Staging in an intercalation compound, with V₂, V₃, V₄, W and μ

Each gallery of an infinite layered host is empty or full, n = 0 or 1, and full galleries must be at least 2 apart. The energy is the sum over i of w = V₂nᵢ₋₂nᵢ + V₃nᵢ₋₃nᵢ + V₄nᵢ₋₄nᵢ + Wnᵢ₋₄nᵢ₋₂nᵢ − μnᵢ. Bound the least energy per gallery, E₀, over all sequences, for (V₂, V₃, V₄, W, μ) = (3, 1, 2, 1, 8), (5, −1, 7, 8, 17), (6, 2, 1, −4, 5) and (3, 2, 2, 2, 5).

A sequence is a walk v → v′ on 8 states, the last four symbols, and w(x) is the cost of appending x, with × if that is forbidden. For any function u, u(v′) − u(v) telescopes, so E₀ ≥ min [w + u(v′) − u(v)] over all steps. Any cycle's mean cost is an upper bound, and the best u reaches the minimum mean cycle.

For (3, 1, 2, 1, 8), no step is cheaper than appending 1 to 0000, so E₀ ≥ −8. Let fₖ(v) = min [w + fₖ₋₁(v′)], with f₀ = 0, be the least cost of k steps from v.

v | w(0) | w(1) | f₁ | f₂ | f₃ | f₄
0000 | 0 | −8 | −8 | −8 | −13 | −15
0001 | 0 | × | 0 | −5 | −7 | −7
0010 | 0 | −5 | −5 | −7 | −7 | −12
0100 | 0 | −7 | −7 | −7 | −12 | −14
0101 | 0 | × | 0 | −2 | −7 | −7
1000 | 0 | −6 | −6 | −8 | −11 | −13
1001 | 0 | × | 0 | −5 | −7 | −7
1010 | 0 | −2 | −2 | −7 | −7 | −12

Cutting the walk into free pieces of k steps gives E₀ ≥ min fₖ/k = −8, −4, −13/3, −15/4. Karp's algorithm finds the cycle (00101), which gives E₀ ≤ −12/5, leaving gaps of 233%, 67%, 81%, 56%. Gaps are relative to the full range of the energy per gallery, from the minimum to the maximum mean cycle, 12/5. Take u = min [fₖ + (12/5)k] over k = 0 to 4. Then no excess Δ = w + u(v′) − u(v) + 12/5 is negative:

v | u | Δ(0) | Δ(1)
0000 | −29/5 | 12/5 | 0
0001 | −1/5 | 0 | ×
0010 | −13/5 | 1/5 | 0
0100 | −24/5 | 17/5 | 0
0101 | 0 | 0 | ×
1000 | −19/5 | 2/5 | 0
1001 | −1/5 | 0 | ×
1010 | −12/5 | 0 | 14/5

Δ vanishes along 0101 → 1010 → 0100 → 1001 → 0010 → 0101, which repeats (00101), with spacings 3 and 2, so E₀ = (V₂ + V₃ − 2μ)/5 = −12/5. No other cycle ties. A cheapest fault, …(00101) 00100101 (00101)…, pays 1/5 on 0010 → 0100. Now vary μ alone. As E₀ is concave, certificates at the crossings and limits (not shown) prove the whole table.

a ground state | E₀ | range
(0) | 0 | μ ≤ 0
(00001) | −μ/5 | 0 ≤ μ ≤ 5/2
(001) | (1 − μ)/3 | 5/2 ≤ μ ≤ 7
(00101) | (4 − 2μ)/5 | 7 ≤ μ ≤ 22
(01) | (6 − μ)/2 | μ ≥ 22

For (5, −1, 7, 8, 17), no step is cheaper than appending 1 to 0100, so E₀ ≥ −1 − 17 = −18.

v | w(0) | w(1) | f₁ | f₂ | f₃ | f₄
0000 | 0 | −17 | −17 | −17 | −29 | −35
0001 | 0 | × | 0 | −12 | −18 | −18
0010 | 0 | −12 | −12 | −18 | −18 | −30
0100 | 0 | −18 | −18 | −18 | −30 | −36
0101 | 0 | × | 0 | 0 | −18 | −18
1000 | 0 | −10 | −10 | −17 | −22 | −29
1001 | 0 | × | 0 | −12 | −18 | −18
1010 | 0 | 3 | 0 | −18 | −18 | −30

So E₀ ≥ min fₖ/k = −18, −9, −10, −9. Karp's algorithm finds the cycle (001), which gives E₀ ≤ −6, leaving gaps of 160%, 40%, 53%, 40%. Gaps are relative to the full range, 15/2. Take u = min [fₖ + 6k] over k = 0 to 4. Then no excess Δ = w + u(v′) − u(v) + 6 is negative:

v | u | Δ(0) | Δ(1)
0000 | −11 | 6 | 0
0001 | 0 | 0 | ×
0010 | −6 | 0 | 0
0100 | −12 | 13 | 0
0101 | 0 | 0 | ×
1000 | −5 | 0 | 1
1001 | 0 | 0 | ×
1010 | −6 | 0 | 15

Δ vanishes along 1001 → 0010 → 0100 → 1001, which repeats (001), which is stage 3, so E₀ = (V₃ − μ)/3 = −6. Other cycles, such as (00101), have no excess either. In all, 6 steps on 5 states lie on such cycles. The largest eigenvalue of their adjacency matrix is the root 1.1939 of x⁵ − x² − 1, whose logarithm, 0.177, is the residual entropy per gallery. Now vary μ alone.

a ground state | E₀ | range
(0) | 0 | μ ≤ −1
(001) | (−1 − μ)/3 | −1 ≤ μ ≤ 17
(00101) | (4 − 2μ)/5 | 17 ≤ μ ≤ 92
(01) | (20 − μ)/2 | μ ≥ 92

For (6, 2, 1, −4, 5), no step is cheaper than appending 1 to 0000, so E₀ ≥ −5.

v | w(0) | w(1) | f₁ | f₂ | f₃ | f₄
0000 | 0 | −5 | −5 | −5 | −5 | −8
0001 | 0 | × | 0 | 0 | −3 | −4
0010 | 0 | 1 | 0 | −3 | −4 | −5
0100 | 0 | −3 | −3 | −4 | −5 | −6
0101 | 0 | × | 0 | −2 | −3 | −4
1000 | 0 | −4 | −4 | −5 | −5 | −7
1001 | 0 | × | 0 | 0 | −3 | −4
1010 | 0 | −2 | −2 | −3 | −4 | −5

So E₀ ≥ min fₖ/k = −5, −5/2, −5/3, −2. Karp's algorithm finds the cycle (01), which gives E₀ ≤ −1, leaving gaps of 400%, 150%, 67%, 100%. Gaps are relative to the full range, 1. Take u = min [fₖ + k] over k = 0 to 4. Then no excess Δ = w + u(v′) − u(v) + 1 is negative:

v | u | Δ(0) | Δ(1)
0000 | −4 | 1 | 0
0001 | 0 | 0 | ×
0010 | −1 | 0 | 3
0100 | −2 | 0 | 0
0101 | 0 | 0 | ×
1000 | −3 | 0 | 0
1001 | 0 | 0 | ×
1010 | −1 | 0 | 0

Δ vanishes along 0101 → 1010 → 0101, which repeats (01), which is stage 2, so E₀ = (V₂ + V₄ + W − μ)/2 = −1. Other cycles, such as (001), (0001) and (00001), have no excess either. In all, 10 steps on 8 states lie on such cycles. The largest eigenvalue of their adjacency matrix is the root 1.3247 of x³ − x − 1, whose logarithm, 0.281, is the residual entropy per gallery. Now vary μ alone.

a ground state | E₀ | range
(0) | 0 | μ ≤ 0
(00001) | −μ/5 | 0 ≤ μ ≤ 5
(01) | (3 − μ)/2 | μ ≥ 5

For (3, 2, 2, 2, 5), no step is cheaper than appending 1 to 0000, so E₀ ≥ −5.

v | w(0) | w(1) | f₁ | f₂ | f₃ | f₄
0000 | 0 | −5 | −5 | −5 | −7 | −8
0001 | 0 | × | 0 | −2 | −3 | −3
0010 | 0 | −2 | −2 | −3 | −3 | −5
0100 | 0 | −3 | −3 | −3 | −5 | −6
0101 | 0 | × | 0 | 0 | −3 | −3
1000 | 0 | −3 | −3 | −5 | −5 | −7
1001 | 0 | × | 0 | −2 | −3 | −3
1010 | 0 | 2 | 0 | −3 | −3 | −5

So E₀ ≥ min fₖ/k = −5, −5/2, −7/3, −2. Karp's algorithm finds the cycle (001), which gives E₀ ≤ −1, leaving gaps of 200%, 75%, 67%, 50%. Gaps are relative to the full range, 2. Take u = min [fₖ + k] over k = 0 to 4. Then no excess Δ = w + u(v′) − u(v) + 1 is negative:

v | u | Δ(0) | Δ(1)
0000 | −4 | 1 | 0
0001 | 0 | 0 | ×
0010 | −1 | 0 | 0
0100 | −2 | 0 | 0
0101 | 0 | 0 | ×
1000 | −3 | 0 | 1
1001 | 0 | 0 | ×
1010 | −1 | 0 | 4

Δ vanishes along 1001 → 0010 → 0100 → 1001, which repeats (001), which is stage 3, so E₀ = (V₃ − μ)/3 = −1. Other cycles, such as (00001) and (00101), have no excess either. In all, 10 steps on 8 states lie on such cycles. The largest eigenvalue of their adjacency matrix is the root 1.3422 of x⁷ − x⁴ − 2x² − 1, whose logarithm, 0.294, is the residual entropy per gallery. Now vary μ alone.

a ground state | E₀ | range
(0) | 0 | μ ≤ 0
(00001) | −μ/5 | 0 ≤ μ ≤ 5
(00101) | (5 − 2μ)/5 | 5 ≤ μ ≤ 25
(01) | (7 − μ)/2 | μ ≥ 25